Combining N-representability conditions on a budget: the valence electrons of the singlet [OH][Al] with its O–H bond stretched to 1.60 Å

The singlet AlHO (SMILES [OH][Al]), with its O–H bond stretched from 0.95 to 1.60 Å. It lies along z. Bond lengths in Å: O–Al 1.65. We keep 10 electrons in 9 atom-centred combinations of RHF/cc-pVDZ orbitals, and freeze the other 12. They are 1 = s(O), 2 = sp(Al→O), 3 = p(O→H), 4 = s(H), 5 = px(O), 6 = py(O), 7 = s(Al), 8 = px(Al), 9 = py(Al).

H = Σ h_pq E_pq + ½ Σ (pq|rs)(E_pq E_rs − δ_qr E_ps), where E_pq = a_p†a_q + b_p†b_q, and a and b annihilate up and down electrons. Our bounds are for this finite model, defined by these rounded integrals, with h_pq = h_qp, (pq|rs) = (qp|rs) = (rs|pq) and all others zero. Repulsion integrals under 8 were replaced by their mean field. All energies are in millihartree.
h11 = −6082, h22 = −2838, h33 = −5517, h44 = −2865, h55 = −5309, h66 = −5309, h77 = −2500, h88 = −2423, h99 = −2423, h12 = −573, h13 = 20, h14 = −137, h17 = −14, h23 = 33, h24 = −53, h27 = −425, h34 = 30, h37 = −50, h47 = 39, h58 = −29, h69 = −29
(11|11) = 851, (11|22) = 339, (11|33) = 787, (11|44) = 302, (11|55) = 767, (11|66) = 767, (11|77) = 238, (11|88) = 260, (11|99) = 260, (22|22) = 317, (22|33) = 319, (22|44) = 182, (22|55) = 323, (22|66) = 323, (22|77) = 296, (22|88) = 285, (22|99) = 285, (33|33) = 838, (33|44) = 358, (33|55) = 717, (33|66) = 717, (33|77) = 223, (33|88) = 245, (33|99) = 245, (44|44) = 692, (44|55) = 306, (44|66) = 306, (44|77) = 139, (44|88) = 152, (44|99) = 152, (55|55) = 766, (55|66) = 690, (55|77) = 227, (55|88) = 254, (55|99) = 248, (66|66) = 766, (66|77) = 227, (66|88) = 248, (66|99) = 254, (77|77) = 360, (77|88) = 312, (77|99) = 312, (88|88) = 316, (88|99) = 280, (99|99) = 316
(12|12) = 9, (13|13) = 148, (15|15) = 147, (16|16) = 147, (23|23) = 16, (25|25) = 14, (26|26) = 14, (27|27) = 44, (28|28) = 26, (29|29) = 26, (34|34) = 10, (35|35) = 42, (36|36) = 42, (56|56) = 38, (78|78) = 66, (79|79) = 66, (89|89) = 18
(11|12) = 39, (11|13) = −58, (11|14) = 19, (11|17) = −13, (11|23) = 9, (11|27) = 60, (11|34) = −39, (11|37) = 17, (11|47) = −9, (11|58) = −10, (11|69) = −10, (22|12) = 12, (22|13) = −37, (22|14) = 8, (22|23) = −24, (22|27) = 23, (33|12) = 42, (33|13) = 27, (33|14) = 12, (33|17) = −8, (33|23) = 24, (33|27) = 58, (33|34) = −32, (33|37) = 21, (33|47) = −10, (33|58) = −11, (33|69) = −11, (44|12) = 20, (44|13) = 50, (44|14) = −10, (44|23) = 23, (44|27) = 25, (44|37) = 9, (44|47) = −16, (55|12) = 39, (55|14) = 12, (55|17) = −10, (55|23) = 13, (55|27) = 57, (55|34) = −29, (55|37) = 15, (55|47) = −8, (55|58) = −9, (55|69) = −8, (66|12) = 39, (66|14) = 12, (66|17) = −10, (66|23) = 13, (66|27) = 57, (66|34) = −29, (66|37) = 15, (66|47) = −8, (66|58) = −8, (66|69) = −9, (77|13) = −25, (77|23) = −19, (77|24) = −8, (77|27) = −20, (88|13) = −25, (88|23) = −19, (88|27) = 14, (99|13) = −25, (99|23) = −19, (99|27) = 14
(12|27) = 11, (13|14) = −15, (13|23) = 26, (13|27) = −9, (13|34) = 10, (15|18) = −8, (15|25) = 24, (15|28) = 17, (15|35) = 14, (15|78) = 13, (16|19) = −8, (16|26) = 24, (16|29) = 17, (16|36) = 14, (16|79) = 13, (17|27) = −8, (25|28) = 13, (25|78) = 14, (26|29) = 13, (26|79) = 14, (28|78) = 20, (29|79) = 20

What is the best lower bound on the energy E of the lowest singlet that we can find, if the conditions that we add to P, Q and G may cost 8000 in all? The variational 2-RDM (two-electron reduced density matrix) lower bound, or bootstrap, is a semidefinite program. Its unknowns are the one- and two-body moments (expectation values), and it minimizes ⟨H⟩ under conditions that the true state meets. The moments that it finds, the minimizer, need not be those of any state. They can be taken real, and averaged over spin rotations and the changes of orbitals' signs that leave H unchanged. We start with the sum rules ⟨N⟩ = 10, ⟨E_pq N⟩ = 10⟨E_pq⟩ and ⟨S²⟩ = 0, and with ⟨O†O⟩ ≥ 0 for every O that removes two electrons (the P condition), adds two (Q) or moves one (G).

For orbital 1, say, α1 = a1†a1, β1 = b1†b1, α1′ = 1 − α1, n1 = E11, m1 = 2 − n1, q1 = n1 − 1, S1 is its spin, and z1 and s1 project on zero and single occupation. A configuration lists the number of electrons in each orbital. The upper bound comes from a trial state, here the lowest singlet eigenvector, at −26561.995. Its main configurations, with their weights rounded down, are 201122200 29.2%, 111122200 9.1%, 202022200 9.0%, 201112210 6.3%, 201121201 6.3%, 112022200 3.7%. Numbers are computed in floating point unless they are called proved. Proved bounds are rounded outwards. Unproved energies and gains can be off by 1 in their last digit, as we round them so that they add up. Working uses the printed numbers, an expectation value given without working uses the unrounded moments, and a 0 may be a small number rounded.

P, Q and G give −26578.115, which leaves a gap of 16.120. We show a few of the moments, rounded, in units of 10⁻³. We mostly pick ones that differ a lot from the trial state's, or that a test below depends on.
moment | meaning | trial state | minimizer
m5n8 | holes in px(O) times electrons in px(Al) | 205 | 253
m6n9 | holes in py(O) times electrons in py(Al) | 205 | 253
S4·S5 | spin correlation of s(H) and px(O) | −1 | −13
S4·S6 | spin correlation of s(H) and py(O) | −1 | −13
S5·S8 | spin correlation of px(O) and px(Al) | −141 | −155
S6·S9 | spin correlation of py(O) and py(Al) | −141 | −155
E87² | a pair from s(Al) to px(Al) | −174 | −212
Against the trial state, the minimizer changes the terms of H that move no electrons by −11.83. Among the others, it saves most on moving a pair from s(Al) to px(Al) (−2.46), then a pair from s(Al) to py(Al) (−2.46), then an electron from px(O) to px(Al) (−1.74).

Erdahl's T1 condition is ⟨O†O + OO†⟩ ≥ 0 for any sum O of products of three annihilators. The three-body terms cancel. T2 is like T1, but for products of a creator followed by two annihilators. The negative eigenvalues of the whole T1 matrix, over spin orbitals, add up to −528 in those units, with most weight on products of the orbitals 789 (6%), 578 (4%), 679 (4%) and 378 (3%). Those of T2 add up to −2835, led by 7†58 (2%), 7†69 (2%), 7†47 (2%) and 7†78 (2%).

To find the numbered tests, we scan thousands of simple inequalities at the minimizer, and pick a few that it breaks, favouring short ones with a large estimated gain.

(1) An odd number of electrons in px(O) leaves a net spin. With Y = m5 − 1 and T = S5 + 2 S8, Y + 2Tz is odd, so its square is at least 1, and averaging over rotations gives 3Y² + 4T² ≥ 3.
⟨Y²⟩ = ⟨1 − m5 + 2 z5⟩ = 1000 − 232 + 2(4) = 776
⟨T²⟩ = ⟨¾ s5 + 3 s8 + 4 S5·S8⟩ = ¾(224) + 3(201) + 4(−155) = 151
⟨3Y² + 4T² − 3⟩ = 3(776) + 4(151) − 3000 = −68, which is impossible. The trial state gives 29.1.

(2) This tests the amplitude for moving a pair from s(Al) to px(Al) with the T2 operators u = a7†a5a8, v = b8†a5b7 and w = b7†b5a8, writing (u,v) for ⟨u†v + vu†⟩.
(u,u) = ⟨α5α7′α8 + α5′α7α8′⟩ = ⟨½ m5 − ¼ m5m7 − ¼ m5n8 + ¼ m7n8 − ⅓ S5·S7 + ⅓ S5·S8 − ⅓ S7·S8⟩ = ½(232) − ¼(107) − ¼(253) + ¼(141) − ⅓(−9) + ⅓(−155) − ⅓(12) ≈ 8.6
(v,v) = ⟨α5β7β8′ + α5′β7′β8⟩ = ⟨1 − ½ m5 − ½ m7 − ½ n8 + ¼ m5m7 + ¼ m5n8 + ¼ m7n8 − ⅓ S5·S7 + ⅓ S5·S8 − ⅓ S7·S8⟩ = 1000 − ½(232) − ½(219) − ½(244) + ¼(107) + ¼(253) + ¼(141) − ⅓(−9) + ⅓(−155) − ⅓(12) ≈ 725
(w,w) = ⟨β5β7′α8 + β5′β7α8′⟩ = ⟨½ m5 − ¼ m5m7 − ¼ m5n8 + ¼ m7n8 − ⅓ S5·S7 − ⅓ S5·S8 + ⅓ S7·S8⟩ = ½(232) − ¼(107) − ¼(253) + ¼(141) − ⅓(−9) − ⅓(−155) + ⅓(12) ≈ 120
(u,v) = ⟨a8†b8†b7a7⟩ = ⟨½ E87²⟩ = ½(−212) = −106
(u,w) = ⟨a5†b7†b5a7⟩ = ⟨−⅔ S5·S7⟩ = −⅔(−9) = 6
(v,w) = 0
For O = 14u + 2v − w, (O,O) = 196(8.6) + 4(725) + 120 + 56(−106) − 28(6) − 4(0) ≈ −1398, which is impossible. The trial state gives 509.

(3) This tests the amplitude for moving a pair from s(Al) to py(Al) with the T2 operators u = a7†a6a9, v = b9†a6b7 and w = b3†a6b6.
(u,u) = ⟨α6α7′α9 + α6′α7α9′⟩ = ⟨½ m6 − ¼ m6m7 − ¼ m6n9 + ¼ m7n9 − ⅓ S6·S7 + ⅓ S6·S9 − ⅓ S7·S9⟩ = ½(232) − ¼(107) − ¼(253) + ¼(141) − ⅓(−9) + ⅓(−155) − ⅓(12) ≈ 8.6
(v,v) = ⟨α6β7β9′ + α6′β7′β9⟩ = ⟨1 − ½ m6 − ½ m7 − ½ n9 + ¼ m6m7 + ¼ m6n9 + ¼ m7n9 − ⅓ S6·S7 + ⅓ S6·S9 − ⅓ S7·S9⟩ = 1000 − ½(232) − ½(219) − ½(244) + ¼(107) + ¼(253) + ¼(141) − ⅓(−9) + ⅓(−155) − ⅓(12) ≈ 725
(w,w) = ⟨β3′α6β6 + β3α6′β6′⟩ = ⟨½ − ½ q3 − ½ m6 + z6 + ½ q3m6⟩ = 500 − ½(322) − ½(232) + 4 + ½(122) = 288
(u,v) = ⟨a9†b9†b7a7⟩ = ⟨½ E97²⟩ = ½(−212) = −106
(u,w) = ⟨a9†b3†b6a7⟩ = ⟨⅓ E36E97 + ⅙ E96E37⟩ = ⅓(67) + ⅙(−273) ≈ −23.2
(v,w) = ⟨b6†b9†b7b3⟩ = ⟨⅙ E63E97 − ⅙ E93E67⟩ = ⅙(−14) − ⅙(−17) = 0.5
For O = 14u + 2v + w, (O,O) = 196(8.6) + 4(725) + 288 + 56(−106) + 28(−23.2) + 4(0.5) = −1710, which is impossible. The trial state gives 523.

(4) An odd number of electrons in py(O) leaves a net spin. With Y = m6 − 1 and T = S6 + 2 S9, Y + 2Tz is odd, so 3Y² + 4T² ≥ 3.
⟨Y²⟩ = ⟨1 − m6 + 2 z6⟩ = 1000 − 232 + 2(4) = 776
⟨T²⟩ = ⟨¾ s6 + 3 s9 + 4 S6·S9⟩ = ¾(224) + 3(201) + 4(−155) = 151
⟨3Y² + 4T² − 3⟩ = 3(776) + 4(151) − 3000 = −68, which is impossible. The trial state gives 29.1.

T2′ extends T2 by letting each of its two squares add its own single annihilators, on any of the same orbitals, to O. Braces limit O to some orbitals. Three sets in braces give the orbitals for each of O's three factors. Doublet or quartet limits O to that spin. We can ask that a few orbitals have a positive reduced density matrix, with only the electron numbers and spins that the other orbitals can complete. Its higher moments are new unknowns, shared with any other condition on those orbitals.
A condition's cost is its number of Lagrange multipliers: one for an equation or inequality, and r(r + 1)/2 for each spin block with r rows, which makes 10044 for P, Q and G. Its least eigenvalue is that of its matrix at the current minimizer, in the moments' units, with a row for each distinct product of operators. Its gain is the rise in the bound when we add it and solve again. A density matrix has a row for each allowed state. Higher moments are chosen to make the least eigenvalue as large as possible, even where kept conditions share them.
These are the candidates, each tried on its own. Some come from the tests. The others are of types drawn at random, with any orbitals picked from many choices for a large estimated gain, at this minimizer or at the one with another candidate added.
condition | cost | least eigenvalue | gain
(a) T2 on {7,8}†{5}{7,8} | 46 | −8.1 | 0.344
(b) (1) for every choice of orbitals | 72 | – | 0.105
(c) density matrix of {1,6,7,9} | 945 | −0.28 | 1.338
(d) T1 on {3,5,6,7,8,9} | 2695 | −10 | 1.421
(e) T2′ on {5,6,7,8} | 2928 | −15 | 0.908
(f) quartet T2 on {1,2,3,4,7,9} | 4095 | −11 | 1.604
(g) doublet T2 on {5,7,8,9}†{6,7,8,9}{5,6,7,8,9} | 4656 | −10 | 1.412
(h) T1 on {6,7,8,9}{2,5,7,8,9}{3,5,6,7,9} | 5060 | −10 | 2.199

Do the gains add? We try some pairs.
conditions | cost | sum of their gains | gain together
(a) and (e) | 2974 | 1.252 | 0.908
(a) and (f) | 4141 | 1.948 | 1.757
(a) and (h) | 5106 | 2.543 | 2.235
(b) and (g) | 4728 | 1.517 | 1.412
(b) and (h) | 5132 | 2.304 | 2.202
(c) and (d) | 3640 | 2.759 | 2.139
(c) and (g) | 5601 | 2.750 | 2.151
(c) and (h) | 6005 | 3.537 | 2.787
(d) and (e) | 5623 | 2.329 | 1.765
(d) and (g) | 7351 | 2.833 | 1.766
(d) and (h) | 7755 | 3.620 | 2.199
(e) and (h) | 7988 | 3.107 | 2.510
Of these pairs, (d) and (h) overlap most, by 1.421. No pair gains much more than its parts.

These are all the combinations that fit the budget and leave no room for another candidate.
conditions | cost | sum of their gains | gain together
(a), (b), (c), (d) and (e) | 6686 | 4.116 | 2.822
(a), (b), (c), (d) and (f) | 7853 | 4.812 | 3.657
(a), (b), (c) and (g) | 5719 | 3.199 | 2.165
(a), (b), (c) and (h) | 6123 | 3.986 | 2.930
(a), (b), (d) and (g) | 7469 | 3.282 | 1.766
(a), (b), (d) and (h) | 7873 | 4.069 | 2.246
(a), (b), (e) and (f) | 7141 | 2.961 | 2.300
(a), (b), (e) and (g) | 7702 | 2.769 | 1.707
(c), (e) and (f) | 7968 | 3.850 | 3.713
(e) and (h) | 7988 | 3.107 | 2.510
We keep (c), (e) and (f). Adding up the separate gains would have chosen (a), (b), (c), (d) and (f), and lost 0.056.

The gap is now 12.407. What is still wrong with the minimizer?
moment | meaning | trial state | minimizer
m5 | holes in px(O) | 198 | 225
S3·S5 | spin correlation of p(O→H) and px(O) | 5 | 14
S3·S8 | spin correlation of p(O→H) and px(Al) | −6 | −15
E37 | an electron from s(Al) to p(O→H) | −262 | −273
E85 | an electron from px(O) to px(Al) | 550 | 554
Against the trial state, the minimizer changes the terms of H that move no electrons by −9.67. Among the others, it saves most on moving an electron from s(Al) to p(O→H) (−1.22), then an electron from px(O) to px(Al) (−1.15), then a pair from s(Al) to px(Al) (−1.02).

The negative eigenvalues of T1 add up to −284, led by 789 (6%), 678 (3%), 778 (3%) and 445 (3%). Those of T2 add up to −1471, led by 7†78 (1%), 7†59 (1%), 7†79 (1%) and 8†58 (1%).

Leaving out each addition in turn would lose 1.451, 1.269 and 1.060. For comparison, P, Q and G would leave 9.186 with all of T1 at a cost of 32490, or 1.560 with all of T2′ at a cost of 332028.

For the conditions that we kept, the Lagrange multipliers write H as a constant plus terms with nonnegative expectation values (a sum-of-squares certificate, too long to print). Rounding them and the trial state, checking in exact arithmetic and rounding the result outwards proves −26574.402 ≤ E ≤ −26561.994.
Evaluating the certificate in the trial state shows where the remaining gap is, rounded so as to add up: 1.229 in P, 2.046 in Q, 7.576 in G, 0.228 in the density matrix of {1,6,7,9}, 0.424 in T2′ on {5,6,7,8} and 0.904 in quartet T2 on {1,2,3,4,7,9}.